The scattering length of the finite-range potential (1 − r⁴)/r in the s wave, bounded by its Born series

In the continuum in three dimensions, H = −∇² + g v(r) (ħ = 1, mass ½), with v(r) = (1 − r⁴)/r for r < 1 and v = 0 beyond. At zero energy and ℓ = 0 the radial function R approaches 1 − a/r. How tightly do N Born terms confine a at g = 12 and g = −1.1, and what changes with ℓ = 1?

Bounds are rounded outwards (lower ones down, upper ones up), as is the limit on the eigenvalues x, but coefficients in formulas go to the nearest. Percentages, except shares of μ, come from the printed numbers.

Expand R = Σ(−g)ⁿfₙ from the free solution f₀ = 1. Later orders are bounded and solve −fₙ₊₁″ − 2fₙ₊₁′/r = v fₙ with fₙ₊₁′(1) = −fₙ₊₁(1). Then a = m₀g − m₁g² + m₂g³ − …, with mₙ = fₙ₊₁(1).

v f₀ = 1/r − r³
f₁ = 4/5 − r/2 + r⁵/30
m₀ = 1/3 ≈ 0.3333333
v f₁ = 4/(5r) − 1/2 − 4r³/5 + 8r⁴/15 − r⁸/30
f₂ = 107/225 − 2r/5 + r²/12 + 2r⁵/75 − 4r⁶/315 + r¹⁰/3300
m₁ = 40/231 ≈ 0.1731602
v f₂ = 107/(225r) − 2/5 + r/12 − 107r³/225 + 32r⁴/75 − 121r⁵/1260 − 2r⁸/75 + 901r⁹/69300 − r¹³/3300
f₃ = 1761644/6670125 − 107r/450 + r²/15 − r³/144 + 107r⁵/6750 − 16r⁶/1575 + 121r⁷/70560 + r¹⁰/4125 − 901r¹¹/9147600 + r¹⁵/792000
m₂ = 12455/133056 ≈ 0.09360720
m₃ = 2807681/55135080, m₄ ≈ 0.02773506, m₅ ≈ 0.01510891, m₆ ≈ 0.008231050

These are moments of a positive measure μ on the eigenvalues x of the Birman–Schwinger kernel K = √v (−∇²)⁻¹ √v, and a = ∫ g dμ/(1 + gx). Here Tr K = 4/5 = 0.8 and Tr K² = 14/45 ≈ 0.31111, which exceeds each x², so 0 < x < 1/1.79. For g > −1.79, Jensen's inequality for dμ shows that (g/3)/(1 + 40g/77) is below a for repulsion and above it for attraction. For x dμ it gives a ≤ g/3 − (40g²/231)/(1 + 2491g/4608). For (1 − 1.79x)dμ, whose mean is (m₁ − 1.79m₂)/(m₀ − 1.79m₁) = 14911/62208, it gives a ≥ 0.0409438g/(1 + 14911g/62208) + 0.292390g/(1 + 100g/179). With m₀m₂ − m₁² = 37435/30735936, m₀m₃ − m₁m₂ ≈ 0.00076552 and m₁m₃ − m₂² ≈ 0.000055644, the two-point Gauss rule sharpens the first formula to (g/3 + 0.0363493g²)/(1 + 0.628528g + 0.0456866g²). Decimals are shown rounded, while these formulas, the Born sums and the bounds use unrounded ones. The tables use such rules for N moments, fixing nodes at the ends of the range as needed (Radau, Lobatto), and gaps are relative to a as found by direct integration.

At g = 12 the series diverges, its radius being below m₀/m₁ ≈ 1.925:
N | Born sum | lower | upper | gap
1 | 4.000 | 0.519 | 4.00 | 567%
2 | −20.94 | 0.552 | 0.764 | 35%
3 | 140.8 | 0.582 | 0.670 | 14%
4 | −915.1 | 0.6106 | 0.652 | 6.7%
5 | 5986 | 0.6113 | 0.6154 | 0.67%
6 | −39130 | 0.614097 | 0.61515 | 0.17%
7 | 255800 | 0.614111 | 0.614196 | 0.014%
Direct integration (uncertified) gives 0.614180, so the upper bound has 91% of the slack at N = 4. The hard sphere's a ≤ 1 beats the upper bound up to N = 1.

At g = −1.1 the sector has no bound state, since 1.1 < 1.79:
N | Born sum | lower | upper | gap
1 | −0.3667 | −0.952 | −0.366 | 66%
2 | −0.5762 | −0.911 | −0.855 | 6.3%
3 | −0.7008 | −0.8956 | −0.8835 | 1.4%
4 | −0.7753 | −0.8894 | −0.886739 | 0.30%
5 | −0.8200 | −0.886885 | −0.8867970 | 0.0099%
6 | −0.8468 | −0.8868028 | −0.886799346 | 0.00039%
Direct integration (uncertified) gives −0.886799372, so the four-term sum misses by 13% and the Gauss rule by 0.0068%.

With ℓ = 1, R approaches r − a/r², R/r = Σ(−g)ⁿfₙ, f₀ = 1 and −fₙ₊₁″ − 4fₙ₊₁′/r = v fₙ with fₙ₊₁′(1) = −3fₙ₊₁(1):
v f₀ = 1/r − r³
f₁ = 4/15 − r/4 + r⁵/40
m₀ = 1/24 ≈ 0.04166667
v f₁ = 4/(15r) − 1/4 − 4r³/15 + 11r⁴/40 − r⁸/40
f₂ = 79/1800 − r/15 + r²/40 + r⁵/150 − 11r⁶/2160 + r¹⁰/5200
m₁ = 7/1755 ≈ 0.003988604
v f₂ = 79/(1800r) − 1/15 + r/40 − 79r³/1800 + 11r⁴/150 − 13r⁵/432 − r⁸/150 + 371r⁹/70200 − r¹³/5200
f₃ = 120509/20270250 − 79r/7200 + r²/150 − r³/720 + 79r⁵/72000 − 11r⁶/8100 + 13r⁷/30240 + r¹⁰/19500 − 53r¹¹/1544400 + r¹⁵/1404000
m₂ = 737/1684800 ≈ 0.0004374406
m₃ = 37067/743337000
Now Tr K = 4/15 ≈ 0.26667 and Tr K² = 1/60 ≈ 0.016667, so 0 < x < 1/7.7. For g > −7.7, 0.0194236g/(1 + 10451g/184560) + 0.0222431g/(1 + 10g/77) ≤ a ≤ g/24 − (7g²/1755)/(1 + 737g/6720). At g = 12 that is 0.2431 ≤ a ≤ 0.2521, around the integrated 0.24705, a gap of 3.6% instead of 14%. The Gauss rule (g/24 + 0.00199711g²)/(1 + 0.143657g + 0.00325323g²) gives a ≥ 0.24670. Numerically, the largest x is 1/8.595 instead of 1/1.836, and its share of μ 75% instead of 94%.